When does the finite-range well r³(1 − r⁴) first bind in two dimensions, |m| = 1? Pointwise and averaged bounds

Take H = −∇² − g v(r) (ħ = 1, mass ½) in the continuum in two dimensions, with v(r) = r³(1 − r⁴) for r < 1 and v = 0 beyond. Bound states with |m| = 1 appear at g = g₁, g₂, …. Write the radial function at zero energy as r f, and bound g₁ by iterating from f₀ = 1. Compare the start 1 − r⁴/3, and the case of |m| = 2.

Bounds are rounded outwards (lower ones down, upper ones up), and Temple's parameter ρ is rounded down. Errors and gaps come from the printed numbers.

Let h = Gf be the bounded solution of −h″ − 3h′/r = v f on r ≤ 1 with h′(1) = −2h(1), which joins on to the radial function 1/r outside. G has a positive kernel and eigenvalues 1/gⱼ, so g₁ lies between the extremes of f/Gf for any positive f (Collatz–Wielandt). Put fₙ₊₁ = Gfₙ.

v f₀ = r³ − r⁷
f₁ = 2/45 − r⁵/35 + r⁹/99
f₀/f₁ has its minimum 1/(2/45) = 45/2 = 22.5 at r = 0, and has its maximum 1/(2/77) = 77/2 = 38.5 at r = 1. Indeed f₀ − (45/2)f₁ = r⁵(99 − 35r⁴)/154 ≥ 0.
v f₁ = 2r³/45 − 2r⁷/45 − r⁸/35 + 134r¹²/3465 − r¹⁶/99
f₂ = 1798/1091475 − 2r⁵/1575 + 2r⁹/4455 + r¹⁰/4200 − 67r¹⁴/388080 + r¹⁸/35640
f₁/f₂ has its minimum (2/45)/(1798/1091475) = 24255/899 ≈ 26.980 at r = 0, and has its maximum (2/77)/(17/18480) = 480/17 ≈ 28.235 at r = 1. Then f₃ is found in the same way, but not written out.

G is symmetric, so aᵢ₊ⱼ = ∫₀¹ r³ v fᵢ fⱼ dr depends only on i + j, and each aₖ/aₖ₊₁ is a Rayleigh quotient above g₁.
a₀ = 1/7 − 1/11 = 4/77 ≈ 0.05194805
a₁ = 2/315 − 2/495 − 1/420 + 67/27720 − 1/1980 = 17/9240 ≈ 0.001839827, a₀/a₁ = 480/17 ≈ 28.23529
a₂ ≈ 0.00006623845, a₁/a₂ ≈ 27.77581
a₃ ≈ 2.388411×10⁻⁶, a₂/a₃ ≈ 27.73327
a₄ ≈ 8.613462×10⁻⁸, a₃/a₄ ≈ 27.72882

Temple's inequality needs a number ρ ≤ g₂. Here Tr G = ∫₀¹ r v dr/2 = 2/45 ≈ 0.044444, so g₁ ≤ a₁/a₂ ≤ 27.78 gives g₂ ≥ 1/(2/45 − 1/27.78) ≥ 118. With ρ = 118, g₁ ≥ (ρaₖ₊₁ − aₖ)/(ρaₖ₊₂ − aₖ₊₁) if the numerator is positive, and k = 0 gives about 0.165152/0.00597631. The row for fₙ gives the extremes of fₙ₋₁/fₙ, and then Temple's lower and Rayleigh's upper bound from the unrounded moments up to a₂ₙ, each pair with its relative gap.

iterate | least ratio | greatest | gap/g₁ | Temple | Rayleigh | gap/g₁
f₁ | 22.5 | 38.5 | 58% | 27.634 | 27.776 | 0.51%
f₂ | 26.97 | 28.24 | 4.6% | 27.72745 | 27.72883 | 0.0050%
f₃ | 27.636 | 27.776 | 0.50% | 27.7282733 | 27.7282895 | 0.000058%

A validated node count gives 27.72828298 < g₁ < 27.72828299, and g₂ ≈ 252.6. Measured from the middle of that interval, the last step divided the least ratio's error by 8.2 and Rayleigh's by 84. Knowing g₂ ≥ 252 would raise Temple's bound at f₂ to 27.728272, and cut its error from 0.0030% to 0.000040%.

Starting instead from f₀ = 1 − r⁴/3:
v f₀ = r³ − 4r⁷/3 + r¹¹/3
f₁ = 68/1755 − r⁵/35 + 4r⁹/297 − r¹³/585
f₀/f₁ has an interior minimum just above 25.7 at r ≈ 0.37, and has its maximum (2/3)/(76/3465) = 1155/38 ≈ 30.395 at r = 1.
v f₁ = 68r³/1755 − 68r⁷/1755 − r⁸/35 + 437r¹²/10395 − 293r¹⁶/19305 + r²⁰/585
f₂ = 4624/3274425 − 68r⁵/61425 + 68r⁹/173745 + r¹⁰/4200 − 437r¹⁴/2328480 + 293r¹⁸/6949800 − r²²/308880
f₁/f₂ has its minimum (68/1755)/(4624/3274425) = 24255/884 ≈ 27.438 at r = 0, and has its maximum (76/3465)/(1307/1663200) = 36480/1307 ≈ 27.911 at r = 1.
a₀ = 1/7 − 5/33 + 7/135 − 1/171 = 7376/197505 ≈ 0.03734589
a₁ = 419/311850 ≈ 0.001343595, a₀/a₁ = 221280/7961 ≈ 27.79550
a₂ ≈ 0.00004844394, a₁/a₂ ≈ 27.73504
So a₁/a₂ gives g₁ ≤ 27.7351, an error of 0.025% instead of 0.17%, and f₁/f₂ lies between 27.43 and 27.92, a gap of 1.8% instead of 4.6%.

For |m| = 2, the radial function is r²f, −h″ − 5h′/r = v f with h′(1) = −4h(1), and aᵢ₊ⱼ = ∫₀¹ r⁵ v fᵢ fⱼ dr. From f₀ = 1:
v f₀ = r³ − r⁷
f₁ = 1/45 − r⁵/45 + r⁹/117
f₀/f₁ has its minimum 1/(1/45) = 45 at r = 0, and has its maximum 1/(1/117) = 117 at r = 1. Indeed f₀ − 45f₁ = r⁵(13 − 5r⁴)/13 ≥ 0.
v f₁ = r³/45 − r⁷/45 − r⁸/45 + 2r¹²/65 − r¹⁶/117
f₂ = 68/184275 − r⁵/2025 + r⁹/5265 + r¹⁰/6300 − r¹⁴/8190 + r¹⁸/46332
f₁/f₂ has its minimum (1/45)/(68/184275) = 4095/68 ≈ 60.221 at r = 0, and has its maximum (1/117)/(10/81081) = 693/10 = 69.3 at r = 1.
a₀ = 1/9 − 1/13 = 4/117 ≈ 0.03418803
a₁ = 1/405 − 1/585 − 1/630 + 1/585 − 1/2574 = 40/81081 ≈ 0.0004933338, a₀/a₁ = 693/10 = 69.3
a₂ ≈ 7.46542683×10⁻⁶, a₁/a₂ = 413478/6257 ≈ 66.08247
a₃ ≈ 1.13822516×10⁻⁷, a₂/a₃ ≈ 65.58831
a₄ ≈ 1.73775544×10⁻⁹, a₃/a₄ ≈ 65.49973
Tr G = 1/45 ≈ 0.022222 and g₁ ≤ a₁/a₂ ≤ 66.09 allow ρ = 141. Temple's quotient at f₂ is about (8.58355×10⁻⁶)/(1.31201×10⁻⁷), so the moments give 65.422 ≤ g₁ ≤ 65.500, while f₁/f₂ lies between 60.2 and 69.3. These gaps are 0.12% and 14% of the node count's g₁ ≈ 65.48.